Handy–Bessis bounds for the well x⁴ + x³ + x² − 5x

A particle on the whole line has H = p² + V, with V = x⁴ + x³ + x² − 5x and ħ = 2m = 1. Bound the lowest level, E₀.

Bounds, including derived ones, are rounded outwards (lower ones down, upper ones up). Widths come from the printed numbers.

The lowest state has no node, so μₜ = ∫xᵗψ dx are the moments of a positive measure. For a test function h, (H − E)h = R with
  R = −h″ + (x⁴ + x³ + x² − 5x − E)h.
At E = E₀, ∫Rψ dx = 0. Taking h = xᵗ gives
  μₜ₊₄ + μₜ₊₃ + μₜ₊₂ − 5μₜ₊₁ − Eμₜ − t(t − 1)μₜ₋₂ = 0
With μ₀ = 1, in terms of E, μ₁, μ₂ and μ₃,
  μ₄ = E + 5μ₁ − μ₂ − μ₃
  μ₅ = −E − 5μ₁ + Eμ₁ + 6μ₂
  μ₆ = 2 − Eμ₁ − 5μ₂ + Eμ₂ + 6μ₃
  μ₇ = −2 + 6E + 36μ₁ − 6μ₂ − Eμ₂ − 11μ₃ + Eμ₃

Their Hankel matrix must be positive. For instance,
  μ₂μ₄ − μ₃² = Eμ₂ + 5μ₁μ₂ − μ₂² − μ₂μ₃ − μ₃² ≥ 0
Where that fails, some h has R > 0, which the integral above forbids at E₀. At E = −1.5,
  h = x⁴ − 3x³ + 2x + 6
  h″ = 12x² − 18x
  R = x⁸ − 2x⁷ − 2x⁶ − 6x⁵ + 24.5x⁴ + 3.5x³ − 16x² − 9x + 9
R is positive, with minimum 0.53 at x ≈ 0.743. As h > 0 too, the local energy E + R/h exceeds E, and E₀ > −1.5 (Barta).
At E = 2,
  h = x⁶ − 4x⁵ − 3x⁴ + 17x³ + 16x² − 30x − 20
  h″ = 30x⁴ − 80x³ − 36x² + 102x + 32
  R = x¹⁰ − 3x⁹ − 6x⁸ + 5x⁷ + 48x⁶ + 26x⁵ − 143x⁴ − 84x³ + 134x² + 58x + 8
R is positive, with minimum 2.2 at x ≈ −0.197. Here h changes sign at x ≈ −0.598 and 1.67. Kept only where h < 0, so that hR < 0, the test function is a trial state of energy below E, so E₀ < 2.
The table has the best bounds found as more moments are used, each with an exactly checked h. Diagonalization guides the search for E. The interval's width is relative to the first excitation energy, E₁ − E₀ ≈ 4.49.

moments up to | matrix size | E₀ | width | seconds
x⁴ | 3 | ≥ −2.5 | — | 0.02
x⁶ | 4 | ≥ −2.5 | — | 0.02
x⁸ | 5 | ≥ −1.1 | — | 0.02
x¹⁰ | 6 | [−0.8, 1.5] | 0.51 | 0.03
x¹² | 7 | [−0.40, 0.49] | 0.20 | 0.04
x¹⁴ | 8 | [−0.09, 0.32] | 0.091 | 0.04
x¹⁶ | 9 | [−0.08, 0.070] | 0.033 | 0.04
x²⁰ | 11 | [0.015, 0.038] | 0.0051 | 0.07
x²⁴ | 13 | [0.0270, 0.0302] | 7.1×10⁻⁴ | 0.1
x²⁸ | 15 | [0.02776, 0.02819] | 9.6×10⁻⁵ | 0.1
x³² | 17 | [0.027873, 0.027927] | 1.2×10⁻⁵ | 0.2
x⁴⁰ | 21 | [0.02790683, 0.02790767] | 1.9×10⁻⁷ | 0.4

Any positive factor may multiply both the measure and the test function, which changes the recursion. With moments up to x¹⁴, and factors scaled to the diagonalized state's size:

factor | E₀ | width
exp(−0.2x²) | [−0.017, 0.16] | 0.039
exp(−0.5x²) | [−0.005, 0.048] | 0.012
exp(−x²) | [0.0238, 0.037] | 0.0029

With the factor exp(−x²),
  R = −h″ + 4xh′ + (x⁴ + x³ − 3x² − 5x + 2 − E)h
  μₜ₊₄ + μₜ₊₃ − 3μₜ₊₂ − 5μₜ₊₁ + [2(2t + 1) − E]μₜ − t(t − 1)μₜ₋₂ = 0
At E = 0.005,
  h = x⁸ − x⁷ − 5x⁶ − 4x⁵ + 3.6x⁴ + 19x³ + 45x² + 57.2x + 45.6
  h′ = 8x⁷ − 7x⁶ − 30x⁵ − 20x⁴ + 14.4x³ + 57x² + 90x + 57.2
  h″ = 56x⁶ − 42x⁵ − 150x⁴ − 80x³ + 43.2x² + 114x + 90
  R = x¹² − 9x¹⁰ − 11x⁹ + 53.595x⁸ + 29.605x⁷ − 112.775x⁶ − 18.78x⁵ + 87.582x⁴ − 5.095x³ − 16.225x² + 0.914x + 0.972
R is positive, with minimum 0.040 at x ≈ −0.313. Also h > 0, so E₀ > 0.005.
At E = 0.08,
  h = x⁶ + 2x⁵ − 0.3x⁴ − 6.7x³ − 14x² − 18.4x − 14.3
  h′ = 6x⁵ + 10x⁴ − 1.2x³ − 20.1x² − 28x − 18.4
  h″ = 30x⁴ + 40x³ − 3.6x² − 40.2x − 28
  R = x¹⁰ + 3x⁹ − 1.3x⁸ − 18x⁷ − 3.88x⁶ + 33.04x⁵ + 7.424x⁴ − 22.364x³ − 0.38x² + 2.772x + 0.544
R is positive, with minimum 0.061 at x ≈ 0.652. Here h changes sign at x ≈ −1.56 and 2.15, so E₀ < 0.08.

moments up to | E₀ with this factor | width | seconds
x⁴ | ≥ −4.6 | — | 0.02
x⁶ | [−0.5, 3.0] | 0.78 | 0.03
x⁸ | [−0.29, 0.52] | 0.18 | 0.02
x¹⁰ | [−0.14, 0.066] | 0.046 | 0.03
x¹² | [0.011, 0.065] | 0.012 | 0.04
x¹⁴ | [0.0238, 0.037] | 0.0029 | 0.04
x¹⁶ | [0.0253, 0.0285] | 7.1×10⁻⁴ | 0.05
x²⁰ | [0.027864, 0.02804] | 3.9×10⁻⁵ | 0.07
x²⁴ | [0.0279023, 0.027913] | 2.4×10⁻⁶ | 0.09
x²⁸ | [0.02790677, 0.02790736] | 1.3×10⁻⁷ | 0.1

Together, these bounds put E₀ in [0.02790683, 0.02790736].

Perturbation theory about the oscillator 4x², whose lowest state is exp(−x²), multiplies that state by 1 + h₁ + h₂ + …, with
  h₁ = (108x + 27x² − 8x³ − 6x⁴)/96
  h₂ = (20880x + 54270x² + 23640x³ − 5805x⁴ − 8064x⁵ − 1060x⁶ + 480x⁷ + 180x⁸)/92160
Its partial sums, of the terms as rounded, compare with the best bounds on E₀ as follows.

order | energy term | sum | (sum − nearer bound)/(E₁ − E₀)
0 and 1 | 1.4375 | 1.4375 | 0.31
2 | −603/512 ≈ −1.1777 | 0.2598 | 0.052
3 | −6355/16384 ≈ −0.3879 | −0.1281 | −0.035
4 | ≈ 0.0191 | −0.1090 | −0.030
5 | ≈ 0.1266 | 0.0176 | −0.0023
6 | ≈ 0.0654 | 0.0830 | 0.012

Let E* be the lowest level for V = x⁴ + x³ + 0.5x² − 5x. With test functions exp(−x²) h,
  R = −h″ + 4xh′ + (x⁴ + x³ − 3.5x² − 5x + 2 − E)h
  μₜ₊₄ + μₜ₊₃ − 3.5μₜ₊₂ − 5μₜ₊₁ + [2(2t + 1) − E]μₜ − t(t − 1)μₜ₋₂ = 0
  μ₄ = −2 + E + 5μ₁ + 3.5μ₂ − μ₃
  μ₅ = 2 − E − 11μ₁ + Eμ₁ + 1.5μ₂ + 4.5μ₃
  μ₆ = −7 + 4.5E + 28.5μ₁ − Eμ₁ + 0.75μ₂ + Eμ₂ − 3μ₃
At E = −0.5,
  h = x⁶ − 10x⁵ + 10x⁴ + 80x³ + 150x² + 160x + 121
  h′ = 6x⁵ − 50x⁴ + 40x³ + 240x² + 300x + 160
  h″ = 30x⁴ − 200x³ + 120x² + 480x + 300
  R = x¹⁰ − 9x⁹ − 3.5x⁸ + 120x⁷ + 271.5x⁶ − 245x⁵ − 489x⁴ + 171x³ + 231.5x² − 45x + 2.5
R is positive, with minimum 0.42 at x ≈ 0.0913. Also h > 0, so E* > −0.5.
At E = −0.2,
  h = x⁶ + x⁵ − x⁴ − 5.4x³ − 10x² − 12.2x − 8.96
  h′ = 6x⁵ + 5x⁴ − 4x³ − 16.2x² − 20x − 12.2
  h″ = 30x⁴ + 20x³ − 12x² − 32.4x − 20
  R = x¹⁰ + 2x⁹ − 3.5x⁸ − 14.9x⁷ + 9.3x⁶ + 23.9x⁵ − 7.36x⁴ − 12.94x³ + 2.36x² + 1.56x + 0.288
R is positive, with minimum 0.11 at x ≈ 0.673. Here h changes sign at x ≈ −1.29 and 2.20, so E* < −0.2.
Moments up to x²⁸ put E* in [−0.2631735, −0.26317264], and E* − E₀ in [−0.29108086, −0.29107947].